Combining N-representability conditions on a budget: 7 electrons in 7 orbitals of the pentadienyl radical with its C3–C4–C5–H11 dihedral at 20°

The pentadienyl radical (C₅H₇, SMILES C=C[CH]C=C, with its heavy atoms numbered from the left), turned about its C4–C5 bond so that the dihedral C3–C4–C5–H11 is 20° (from 0°). Bond lengths in Å: C3–C4 1.40; C4–C5 1.35; C5–H12 1.07. We keep 7 electrons in 7 localized ROHF/6-31G orbitals of the doublet, and freeze the other 30. Filled in the mean field: 1 = σ(C4–C5), 2 = σ(C5–H12), 3 = π(C4–C5). Half filled: 4 = p(C1) − p(C3) + p(C5). Empty: 5 = π*(C3–C4–C5), 6 = σ*(C5–H12), 7 = σ*(C4–C5).

H = Σ h_pq E_pq + ½ Σ (pq|rs)(E_pq E_rs − δ_qr E_ps), where E_pq = a_p†a_q + b_p†b_q, and a and b annihilate up and down electrons. Our bounds are for this finite model, defined by these rounded integrals, with h_pq = h_qp, (pq|rs) = (qp|rs) = (rs|pq) and all others zero. Repulsion integrals under 12 were replaced by their mean field. All energies are in millihartree.
h11 = −3605, h22 = −3057, h33 = −2621, h44 = −1819, h55 = −2338, h66 = −2174, h77 = −2360, h12 = −136, h14 = 1, h16 = −54, h17 = 126, h23 = 14, h24 = 1, h26 = −357, h27 = 88, h34 = −321, h35 = 15, h45 = −375, h46 = −1, h56 = −28, h57 = 7, h67 = 46
(11|11) = 751, (11|22) = 410, (11|33) = 476, (11|44) = 289, (11|55) = 488, (11|66) = 421, (11|77) = 678, (22|22) = 692, (22|33) = 331, (22|44) = 231, (22|55) = 347, (22|66) = 645, (22|77) = 423, (33|33) = 411, (33|44) = 289, (33|55) = 425, (33|66) = 330, (33|77) = 464, (44|44) = 337, (44|55) = 303, (44|66) = 231, (44|77) = 289, (55|55) = 462, (55|66) = 347, (55|77) = 495, (66|66) = 651, (66|77) = 433, (77|77) = 664
(12|12) = 15, (13|13) = 52, (15|15) = 23, (16|16) = 19, (17|17) = 147, (23|23) = 14, (25|25) = 18, (26|26) = 159, (27|27) = 21, (34|34) = 65, (35|35) = 107, (37|37) = 23, (45|45) = 67, (56|56) = 13, (57|57) = 37, (67|67) = 22
(11|26) = 103, (11|27) = −33, (11|34) = 79, (11|35) = −39, (11|45) = 72, (22|12) = 23, (22|16) = 27, (22|17) = −88, (22|34) = 98, (22|35) = 68, (22|45) = 99, (33|17) = 18, (33|26) = 63, (33|27) = −17, (33|34) = 34, (33|35) = −41, (33|45) = 37, (44|26) = 39, (44|34) = −35, (44|35) = 15, (44|45) = −36, (55|17) = 29, (55|26) = 72, (55|27) = −17, (55|34) = 31, (55|35) = −51, (55|45) = 36, (66|12) = 15, (66|16) = 20, (66|17) = −94, (66|34) = 94, (66|35) = 66, (66|45) = 97, (77|26) = 107, (77|27) = −25, (77|34) = 73, (77|35) = −39, (77|45) = 74
(12|16) = 15, (12|17) = −13, (12|27) = −13, (12|67) = −14, (13|14) = 20, (13|25) = 14, (13|47) = −12, (13|57) = −40, (14|57) = −15, (15|37) = −22, (16|27) = −13, (16|67) = −18, (17|26) = −38, (17|34) = −41, (17|35) = −92, (17|45) = −40, (23|24) = 12, (23|25) = 15, (23|56) = 12, (24|25) = 14, (25|56) = 14, (26|34) = 26, (26|35) = 24, (26|45) = 28, (27|67) = 18, (34|35) = 28, (34|45) = 62, (35|45) = 24

What is the best lower bound on the energy E of the lowest doublet that we can find, if the conditions that we add to P, Q and G may cost 4000 in all? The variational 2-RDM (two-electron reduced density matrix) lower bound, or bootstrap, is a semidefinite program. Its unknowns are the one- and two-body moments (expectation values), and it minimizes ⟨H⟩ under conditions that the true state meets. The moments that it finds, the minimizer, need not be those of any state. They can be taken real, and averaged over spin rotations. For an open shell, averaging over rotations makes the program smaller but the bound weaker. We start with the sum rules ⟨N⟩ = 7, ⟨E_pq N⟩ = 7⟨E_pq⟩ and ⟨S²⟩ = ¾, and with ⟨O†O⟩ ≥ 0 for every O that removes two electrons (the P condition), adds two (Q) or moves one (G).

For orbital 1, say, α1 = a1†a1, β1 = b1†b1, α1′ = 1 − α1, n1 = E11, m1 = 2 − n1, S1 is its spin, and s1 and d1 project on single and double occupation. A configuration lists the number of electrons in each orbital. The upper bound comes from a truncated configuration-interaction (CI) trial state, here CISD (up to two electrons moved from 2221000), at −12341.682. Its main configurations, with their weights rounded down, are 2221000 93.5%, 2211100 2.8%, 2201200 1.5%, 2021020 0.66%, 1211101 0.54%, 0221002 0.27%. We build several such states with the help of full CI, which is affordable here, and pick one with a small error. Full CI also guides the search, by showing how much is left to gain. Numbers are computed in floating point unless they are called proved. Proved bounds are rounded outwards. Unproved energies and gains can be off by 1 in their last digit, as we round them so that they add up. Working uses the printed numbers, an expectation value given without working uses the unrounded moments, and a 0 may be a small number rounded.

P, Q and G give −12354.660, which leaves a gap of 12.978. We show a few of the moments, rounded, in units of 10⁻⁴. We mostly pick ones that differ a lot from the trial state's, or that a test below depends on.
moment | meaning | trial state | minimizer
d7 | σ*(C4–C5) doubly occupied | 29 | 56
m2m3 | holes in σ(C5–H12) times holes in π(C4–C5) | 7 | 229
m3n5 | holes in π(C4–C5) times electrons in π*(C3–C4–C5) | 990 | 1332
m3n6 | holes in π(C4–C5) times electrons in σ*(C5–H12) | 8 | 239
S3·S7 | spin correlation of π(C4–C5) and σ*(C4–C5) | 14 | 36
S4·S6 | spin correlation of orbital 4 and σ*(C5–H12) | 0 | 41
E71E53 | electrons from σ(C4–C5) to σ*(C4–C5) and from π(C4–C5) to π*(C3–C4–C5) | 1288 | 1634
Against the trial state, the minimizer changes the terms of H that move no electrons by +18.07. Among the others, it saves most on moving two electrons from σ(C4–C5) and π(C4–C5) to π*(C3–C4–C5) and σ*(C4–C5) (−7.79), then an electron from π(C4–C5) to π*(C3–C4–C5) (−5.63), then a pair from π(C4–C5) to π*(C3–C4–C5) (−4.48).

Erdahl's T1 condition is ⟨O†O + OO†⟩ ≥ 0 for any sum O of products of three annihilators. The three-body terms cancel. T2 is like T1, but for products of a creator followed by two annihilators. The negative eigenvalues of the whole T1 matrix, over spin orbitals, add up to −2315 in those units, with most weight on products of the orbitals 345 (17%), 246 (5%), 347 (5%) and 147 (5%). Those of T2 add up to −10258, led by 3†34 (5%), 5†45 (5%), 3†35 (4%) and 5†35 (4%).

To find the numbered tests, we scan thousands of simple inequalities at the minimizer, and pick a few that it breaks, favouring short ones with a large estimated gain.

(1) W = S1·S7 − 2 S3·S7 vanishes unless σ*(C4–C5) has an unpaired electron. If only orbital 1 has one too, W ≥ −¾, and if only 3 has, W ≥ −½. If both have, W is −¼ in the quartet and ¼ ± ½√7 in the doublets. So, rounding down, W ≥ −(9/8) s7.
⟨(9/8) s7 + S1·S7 − 2 S3·S7⟩ = (9/8)(69) + (−51) − 2(36) ≈ −45, which is impossible. The trial state gives 11.4. Mixing in 45/56.4 ≈ 80% of the trial state would repair it, so alone it can close at most that much of the gap.

(2) X = α4 + α5 − α3′ takes integer values, so X(X − 1) ≥ 0.
⟨½X(X − 1)⟩ = ⟨α3′ − α3′α4 − α3′α5 + α4α5⟩ = 409 − 272 − 318 + 126 = −55, which is impossible. The trial state gives 5.8.

(3) The spin of orbital 4 can couple to σ*(C5–H12) only while that holds one electron, and S4·S6 is −¾ in a singlet and ¼ in a triplet. So S4·S6 ≤ ¼ s6.
⟨¼ s6 − S4·S6⟩ = ¼(15) − 41 ≈ −37, which is impossible. The trial state gives 4.2.

(4) The spin of σ*(C4–C5) can't pair fully with σ(C4–C5) and π*(C3–C4–C5) at once. They have spin j ≤ 1, and its product with a spin ½ is at least −(j + 1)/2. So S7·(S1 + S5) ≥ −s7.
⟨s7 + S1·S7 + S5·S7⟩ = 69 + (−51) + (−50) = −32, which is impossible. The trial state gives 6.4.

Braces limit O to some orbitals. Three sets in braces give the orbitals for each of O's three factors. Doublet or quartet limits O to that spin. We can ask that a few orbitals have a positive reduced density matrix, with only the electron numbers and spins that the other orbitals can complete. Its higher moments are new unknowns, shared with any other condition on those orbitals.
A condition's cost is its number of Lagrange multipliers: one for an equation or inequality, and r(r + 1)/2 for each spin block with r rows, which makes 3724 for P, Q and G. Its least eigenvalue is that of its matrix at the current minimizer, in the moments' units, with a row for each distinct product of operators. Its gain is the rise in the bound when we add it and solve again. A density matrix has a row for each allowed state. Higher moments are chosen to make the least eigenvalue as large as possible, even where kept conditions share them.
These are the candidates, each tried on its own. Some come from the tests. The others are of types drawn at random, with any orbitals picked from many choices for a large estimated gain, at this minimizer or at the one with another candidate added.
condition | cost | least eigenvalue | gain
(a) (1) alone | 1 | – | 0.252
(b) density matrix of {3,4,5} | 105 | −8.2 | 2.296
(c) quartet T1 | 630 | −59 | 1.952
(d) T1 on {1,3,4,5,7} | 875 | −77 | 5.646
(e) T1 on {1,2,5,6,7} | 875 | −26 | 1.363
(f) density matrix of {3,4,5,7} | 943 | −2.3 | 4.150
(g) quartet T2 on {1,2,5,6,7} | 1275 | −24 | 1.288
(h) T1 on {2,4,5}{1,2,3,5}{4,5,6,7} | 2405 | −58 | 3.695

Do the gains add? We try some pairs.
conditions | cost | sum of their gains | gain together
(a) and (e) | 876 | 1.615 | 1.612
(a) and (f) | 944 | 4.402 | 4.150
(a) and (g) | 1276 | 1.540 | 1.375
(b) and (c) | 735 | 4.248 | 3.674
(b) and (d) | 980 | 7.942 | 5.667
(c) and (d) | 1505 | 7.598 | 6.091
(c) and (e) | 1505 | 3.315 | 2.860
(c) and (f) | 1573 | 6.102 | 4.794
(c) and (g) | 1905 | 3.240 | 3.018
(d) and (f) | 1818 | 9.796 | 5.866
(d) and (g) | 2150 | 6.934 | 6.465
(e) and (h) | 3280 | 5.058 | 4.621
Of these pairs, (d) and (f) overlap most, by 3.930. No pair gains much more than its parts.

These are all the combinations that fit the budget and leave no room for another candidate.
conditions | cost | sum of their gains | gain together
(a), (b), (c), (d), (e) and (f) | 3429 | 15.659 | 6.798
(a), (b), (c), (d), (e) and (g) | 3761 | 12.797 | 6.921
(a), (b), (c), (d), (f) and (g) | 3829 | 15.584 | 7.012
(a), (b), (c), (e), (f) and (g) | 3829 | 11.301 | 6.179
(a), (b), (c) and (h) | 3141 | 8.195 | 5.324
(a), (b), (d) and (h) | 3386 | 11.889 | 6.862
(a), (b), (e) and (h) | 3386 | 7.606 | 6.082
(a), (b), (f) and (h) | 3454 | 10.393 | 5.870
(a), (b), (g) and (h) | 3786 | 7.531 | 6.144
(a), (c), (d) and (h) | 3911 | 11.545 | 6.975
(a), (c), (e) and (h) | 3911 | 7.262 | 4.885
(a), (c), (f) and (h) | 3979 | 10.049 | 6.277
(a), (d), (e), (f) and (g) | 3969 | 12.699 | 6.928
We keep (a), (b), (c), (d), (f) and (g). Adding up the separate gains would have chosen (a), (b), (c), (d), (e) and (f), and lost 0.214.

The gap is now 5.966. What is still wrong with the minimizer?
moment | meaning | trial state | minimizer
m2m3 | holes in σ(C5–H12) times holes in π(C4–C5) | 7 | 220
m2n5 | holes in σ(C5–H12) times electrons in π*(C3–C4–C5) | 12 | 222
m3n6 | holes in π(C4–C5) times electrons in σ*(C5–H12) | 8 | 219
n5n6 | electrons in π*(C3–C4–C5) times electrons in σ*(C5–H12) | 7 | 207
E62² | a pair from σ(C5–H12) to σ*(C5–H12) | −1583 | −1790
Against the trial state, the minimizer changes the terms of H that move no electrons by +12.64. Among the others, it saves most on moving a pair from σ(C5–H12) to σ*(C5–H12) (−3.28), then an electron from π(C4–C5) to π*(C3–C4–C5) (−3.03), then two electrons from σ(C4–C5) and π(C4–C5) to π*(C3–C4–C5) and σ*(C4–C5) (−2.24).

The negative eigenvalues of T1 add up to −767, led by 246 (9%), 236 (9%), 256 (7%) and 336 (6%). Those of T2 add up to −3440, led by 3†25 (4%), 5†36 (4%), 4†26 (4%) and 5†26 (3%).

(5) This tests the amplitude for moving an electron from orbital 4 to π*(C3–C4–C5) with the T1 operators u = a2b4a6, v = b2a5a6 and w = b2a3a6, writing (u,v) for ⟨u†v + vu†⟩.
(u,u) = ⟨α2β4α6 + α2′β4′α6′⟩ = ⟨α2′ − α2′β4 − α2′α6 + β4α6⟩ = 105 − 50 − 97 + 51 = 9
(v,v) = ⟨β2α5α6 + β2′α5′α6′⟩ = ⟨β2′ − β2′α5 − β2′α6 + α5α6⟩ = 105 − 57 − 90 + 53 = 11
(w,w) = ⟨β2α3α6 + β2′α3′α6′⟩ = ⟨α6 + β2′α3′ − β2′α6 − α3′α6⟩ = 99 + 53 − 90 − 55 = 7
(u,v) = ⟨−a5†b2†b4a2⟩ = 18
(u,w) = ⟨−a2†b4†b2a3⟩ = 13
(v,w) = ⟨−a5†a3β2′ + a5†a3α6⟩ = −3 + 0 = −3
For O = 2u − 2v − w, (O,O) = 4(9) + 4(11) + 7 − 8(18) − 4(13) + 4(−3) = −121, which is impossible. The trial state gives 44.

(6) This tests the amplitude for moving an electron from orbital 4 to π*(C3–C4–C5) with the T2 operators u = a5†a2a6, v = b2†a2b3 and w = b4†b2a6.
(u,u) = ⟨α2α5′α6 + α2′α5α6′⟩ = ⟨α6 + α2′α5 − α2′α6 − α5α6⟩ = 99 + 54 − 97 − 53 = 3
(v,v) = ⟨α2β2′β3 + α2′β2β3′⟩ = ⟨β2′ − α2′β2′ + α2′β3′ − β2′β3′⟩ = 105 − 93 + 53 − 57 = 8
(w,w) = ⟨β2β4′α6 + β2′β4α6′⟩ = ⟨α6 + β2′β4 − β2′α6 − β4α6⟩ = 99 + 63 − 90 − 51 = 21
(u,v) = ⟨a6†b2†b3a5⟩ = −10
(u,w) = ⟨a5†b2†b4a2⟩ = −18
(v,w) = 0
For O = 2u + v + w, (O,O) = 4(3) + 8 + 21 + 4(−10) + 4(−18) + 2(0) = −71, which is impossible. The trial state gives 23.2.

T2′ extends T2 by letting each of its two squares add its own single annihilators, on any of the same orbitals, to O.
Leaving out each addition in turn would lose 0.000, 0.000, 0.250, 1.139, 0.244 and 0.699. So the density matrix of {3,4,5}, for one, could now be dropped. For comparison, P, Q and G would leave 4.512 with all of T1 at a cost of 6958, or 2.926 with all of T2′ at a cost of 74781.

For the member of the multiplet with Sz = S, which S₊ annihilates, instead of the average over rotations, P, Q and G alone would cost 10675 and leave an energy gap of 7.448.

For the conditions that we kept, the Lagrange multipliers write H as a constant plus terms with nonnegative expectation values (a sum-of-squares certificate, too long to print). Rounding them and the trial state, checking in exact arithmetic and rounding the result outwards proves −12347.648 ≤ E ≤ −12341.681.
Evaluating the certificate in the trial state shows where the remaining gap is, rounded so as to add up: 0.521 in P, 0.629 in Q, 3.453 in G, 0.002 in the density matrix of {3,4,5}, 0.213 in quartet T1, 0.441 in T1 on {1,3,4,5,7}, 0.326 in the density matrix of {3,4,5,7} and 0.381 in quartet T2 on {1,2,5,6,7}. The other condition has under 0.001. Full CI gives −12344.300, so 2.618 of the gap is the trial state's own error.